Four bosons in a row of four wells, in one dimension

Four bosons (ħ = m = 1) move in the continuum on the whole line, in the potential v(x) = −6 exp(−(x + 3)²) − 6 exp(−(x + 1)²) − 6 exp(−(x − 1)²) − 6.5 exp(−(x − 3)²). They have the Gaussian repulsion w(r) = 2 exp(−4r²). E is the lowest level, and E′ the second level.

Bounds, including those on v, orbital energies and Onsager's cost, are rounded outwards (lower ones down, upper ones up). Gaps come from the printed numbers.

Cutting the line at ±7 with Neumann conditions can only lower E, and v ≥ −0.001 outside. With one, two, three or four particles out there, their repulsion dropped and the rest bounded as below, the energy is at least −15.754 − 0.001 = −15.755, −10.674 − 2 × 0.001 = −10.676, −5.418 − 3 × 0.001 = −5.421 or −4 × 0.001 = −0.004. So a lower bound for |x| < 7 holds on the whole line, up to −15.755.

Inside the cuts, orbitals 1 to 4 have energies of at least −5.418, −5.218, −4.903, −4.590. Dropping w gives E ≥ −4 × 5.418 = −21.672.

Onsager: w is positive definite, so the four particles with countercharges 0.3, 0.5, 0.6 and 0.6 at −3, −1, 1 and 3 have energy ≥ 0, self-terms included. In place of their repulsion, v gains 0.3w(|x + 3|) + 0.5w(|x + 1|) + 0.6w(|x − 1|) + 0.6w(|x − 3|), at a cost of ½(4 + 0.3² + 0.5² + 0.6² + 0.6²)w(0) + 0.81w(2) + 0.48w(4) + 0.18w(6) ≤ 5.061. The new levels inside the cuts give E ≥ −4 × 4.841 − 5.061 = −24.425, worse than dropping w.

A preliminary trial state gives E ≤ −20.57. Bazley's inequality w ≥ P[P(w + c)⁻¹P]⁻¹P − c holds for any projection P and shift c > 0. If P keeps the orbital products with energy under the cutoff −20.57 + 6c, all others stay at or above −20.57, and a finite matrix gives the bound. Projected singly, the pairs in the orbitals (1,1,1,1), even or odd under exchange, would trade means for harmonic means:
pair | number | ⟨w⟩ | 1/⟨1/(w + 0.15)⟩ − 0.15
(1,1) even | 6 | 0.394 | 0.070
First order is about −21.672 + 6 × 0.394 ≈ −19.308. The cutoff −19.67 keeps 24 states and gives −21.089. The best trial state's main configurations in the first eight orbitals have these uncertified weights.
orbitals | energy | in that matrix's lowest state | in the best trial state
(1,1,1,2) | −3 × 5.418 − 5.218 = −21.472 | 0.3971 | 0.3755
(1,1,1,1) | −4 × 5.418 = −21.672 | 0.4928 | 0.1699
(1,1,1,3) | −3 × 5.418 − 4.903 = −21.157 | 0.0349 | 0.1151
(1,2,2,2) | −5.418 − 3 × 5.218 = −21.072 | 0.0344 | 0.0876
(1,1,2,3) | −2 × 5.418 − 5.218 − 4.903 = −20.957 | 0.0057 | 0.0371
(1,1,1,4) | −3 × 5.418 − 4.590 = −20.844 | 0.0005 | 0.0319
(1,1,4,4) | −2 × 5.418 − 2 × 4.590 = −20.016 | 0.0052 | 0.0274
all others | – | 0.0294 | 0.1555

Rayleigh–Ritz with walls at ±7 gives upper bounds, and gaps are relative to w's effect, 1.06.
c | cutoff | Neumann states | lower | upper | gap | time
0.15 | −19.67 | 24 | −21.09 | −20.52 | 54% | 30 ms
0.5 | −17.57 | 72 | −20.83 | −20.56 | 25% | 40 ms
1 | −14.57 | 235 | −20.684 | −20.597 | 8.2% | 70 ms
2 | −8.57 | 1226 | −20.626 | −20.608 | 1.7% | 0.79 s
At the fixed cutoff −14.57, c = 0.05 gives −20.993, c = 0.5 gives −20.734, c = 1 gives −20.684 and c = 1.1 gives only the omitted states' −14.57 − 6 × 1.1 = −21.17. Altogether −20.626 ≤ E ≤ −20.608.

The same method encloses the other states.
state | bound without w (inside the cuts) | main orbitals and weight | lower | upper | minus E
second level | −21.472 | (1,1,2,2), 32% | −20.269 | −20.240 | [0.339, 0.386]
third level | −21.272 | (1,1,2,2), 15% | −19.930 | −19.899 | [0.678, 0.727]

Other repulsions give:
w | E | E′ − E
0.2 exp(−4r²) | [−21.4705, −21.4684] | [0.2093, 0.2139]
0.5 exp(−4r²) | [−21.2535, −21.2449] | [0.2390, 0.2572]
exp(−4r²) | [−20.990, −20.967] | [0.251, 0.298]
3 exp(−4r²) | [−20.434, −20.392] | [0.362, 0.624]